Ising chain, with J₁, J₂, J₃, K and h

An infinite chain has spins σ = ±1. The energy is the sum over i of w = J₁σᵢ₋₁σᵢ + J₂σᵢ₋₂σᵢ + J₃σᵢ₋₃σᵢ + Kσᵢ₋₄σᵢ₋₃σᵢ₋₁σᵢ − hσᵢ. Bound the least energy per site, E₀, over all sequences, for (J₁, J₂, J₃, K, h) = (1, 2, 8, −4, 6) and (2, −2, 1, 3, 1).

A sequence is a walk v → v′ on 16 states, the last four symbols, and w(x) is the cost of appending x. For any function u, u(v′) − u(v) telescopes, so E₀ ≥ min [w + u(v′) − u(v)] over all steps. Any cycle's mean cost is an upper bound, and the best u reaches the minimum mean cycle.

For (1, 2, 8, −4, 6), no step is cheaper than appending + to +−−−, so E₀ ≥ −1 − 2 − 8 − 4 − 6 = −21. Howard's policy iteration chooses one step p from each state, at first the cheapest. It keeps the best cycle, reroutes the states that miss it, and solves u(v) = w − (cycle mean) + u(v′) along p. The next round takes the steps of least w + u(v′). The table gives each round's p, after rerouting, and its u.

v | w(+) | w(−) | p₁ | u₁ | p₂ | u₂ | p₃ | u₃
++++ | 1 | −1 | − | 34/3 | − | 34/3 | − | 34/3
+++− | 7 | −7 | − | 0 | − | 0 | − | 0
++−+ | −3 | 3 | + | 18 | + | 18 | + | 18
++−− | 3 | −3 | − | −16/3 | − | −16/3 | − | −16/3
+−++ | −7 | 7 | + | 26/3 | + | 26/3 | + | 26/3
+−+− | −17 | 17 | + | 64/3 | + | 64/3 | + | 64/3
+−−+ | −11 | 11 | + | 2 | + | 2 | + | 2
+−−− | −21 | 21 | + | −44/3 | + | −44/3 | + | −44/3
−+++ | 9 | −9 | − | 10/3 | − | 10/3 | − | 10/3
−++− | −1 | 1 | + | 88/3 | − | 8 | − | 8
−+−+ | 5 | −5 | + | 26 | + | 26 | + | 26
−+−− | −5 | 5 | + | 28/3 | − | 8/3 | − | 8/3
−−++ | −15 | 15 | + | 2/3 | + | 2/3 | + | 2/3
−−+− | −9 | 9 | + | 88/3 | + | 88/3 | − | 24
−−−+ | −19 | 19 | + | −6 | + | −6 | + | −6
−−−− | −13 | 13 | + | −20/3 | + | −20/3 | + | −20/3

Gaps are relative to the full range of the energy per site, from the minimum to the maximum mean cycle, 76/3.
Round 1: repeating (−−+++−) gives E₀ ≤ −37/3. The worst step, −++− → ++−−, gives E₀ ≥ 1 − 16/3 − 88/3 = −101/3, a gap of 84%.
Round 2: repeating (−−+++−) gives E₀ ≤ −37/3. The worst step, −−+− → −+−−, gives E₀ ≥ 9 + 8/3 − 88/3 = −53/3, a gap of 21%.
Round 3: repeating (−−+++−) gives E₀ ≤ −37/3. Take u = u₃. Then no excess Δ = w + u(v′) − u(v) + 37/3 is negative:

v | u | Δ(+) | Δ(−)
++++ | 34/3 | 40/3 | 0
+++− | 0 | 112/3 | 0
++−+ | 18 | 0 | 56/3
++−− | −16/3 | 68/3 | 0
+−++ | 26/3 | 0 | 56/3
+−+− | 64/3 | 0 | 32/3
+−−+ | 2 | 0 | 136/3
+−−− | −44/3 | 0 | 124/3
−+++ | 10/3 | 88/3 | 0
−++− | 8 | 64/3 | 0
−+−+ | 26 | 0 | 8/3
−+−− | 8/3 | 20/3 | 0
−−++ | 2/3 | 0 | 104/3
−−+− | 24 | 16/3 | 0
−−−+ | −6 | 0 | 184/3
−−−− | −20/3 | 0 | 76/3

Δ vanishes along +−−− → −−−+ → −−++ → −+++ → +++− → ++−− → +−−−, which repeats (+++−−−), so E₀ = (J₁ − J₂ − 3J₃ + 3K)/3 = −37/3. No other cycle ties. A cheapest fault, …(+++−−−) +++−−+++−−− (+++−−−)…, pays 68/3 on ++−− → +−−+. Now vary K alone. As E₀ is concave, certificates at the crossings and limits (not shown) prove the whole table.

a ground state | E₀ | range
(+++−−−) | (3K − 25)/3 | K ≤ 5/3
(+++−−) | (K − 35)/5 | 5/3 ≤ K ≤ 15/4
(++++−−) | (−15 − K)/3 | 15/4 ≤ K ≤ 9/2
(++−−) | −2 − K | K ≥ 9/2

For (2, −2, 1, 3, 1), no step is cheaper than appending + to −−+−, so E₀ ≥ −2 − 2 − 1 − 3 − 1 = −9.

v | w(+) | w(−)
++++ | 3 | −3
+++− | −7 | 7
++−+ | 7 | −7
++−− | −3 | 3
+−++ | −5 | 5
+−+− | −3 | 3
+−−+ | −1 | 1
+−−− | 1 | −1
−+++ | −3 | 3
−++− | −1 | 1
−+−+ | 1 | −1
−+−− | 3 | −3
−−++ | 1 | −1
−−+− | −9 | 9
−−−+ | 5 | −5
−−−− | −5 | 5

Write the state as abde. A linear program finds the best polynomial u of each degree.
Karp's algorithm finds the cycle (++++−+−), which gives E₀ ≤ −27/7. Gaps are relative to the full range, 62/7.
Degree 1, 4 coefficients: u = b/2 gives E₀ ≥ −8, a gap of 47%.
Degree 2, 10 coefficients: u = (a + 2b + 2d + e − 3ab + ad − 2bd + 3be − 3de)/2 gives E₀ ≥ −4, a gap of 1.6%.
Degree 3, 14 coefficients: u = (3a + 10b + 3d − 20ab + 8ad − ae − 8bd + 16be − 16de − 3abd + 7abe)/14 gives E₀ ≥ −27/7. Then no excess Δ = w + u(v′) − u(v) + 27/7 is negative:

v | u | Δ(+) | Δ(−)
++++ | −1/14 | 48/7 | 0
+++− | −13/14 | 0 | 60/7
++−+ | 31/14 | 58/7 | 0
++−− | −45/14 | 20/7 | 10
+−++ | −5/14 | 0 | 76/7
+−+− | 75/14 | 0 | 16/7
+−−+ | −17/14 | 0 | 38/7
+−−− | −1/14 | 22/7 | 0
−+++ | 11/14 | 0 | 36/7
−++− | 23/14 | 24/7 | 0
−+−+ | 9/2 | 0 | 26/7
−+−− | 11/14 | 34/7 | 0
−−++ | −57/14 | 68/7 | 60/7
−−+− | −9/14 | 0 | 100/7
−−−+ | −25/14 | 46/7 | 0
−−−− | −41/14 | 0 | 62/7

Δ vanishes along +−+− → −+−+ → +−++ → −+++ → ++++ → +++− → ++−+ → +−+−, which repeats (++++−+−), so E₀ = (3J₂ − J₁ − J₃ − 5K − 3h)/7 = −27/7. No other cycle ties. A cheapest fault, …(++++−+−) −−−+−++++−+− (++++−+−)…, pays 16/7 on +−+− → −+−−. Now vary h ≥ 0 alone.

a ground state | E₀ | range
(++++−+−−−−+−) | −11/3 | 0 ≤ h ≤ 5/9
(++++−+−) | (−24 − 3h)/7 | 5/9 ≤ h ≤ 32/3
(++++−) | (−8 − 3h)/5 | 32/3 ≤ h ≤ 14
(+) | 4 − h | h ≥ 14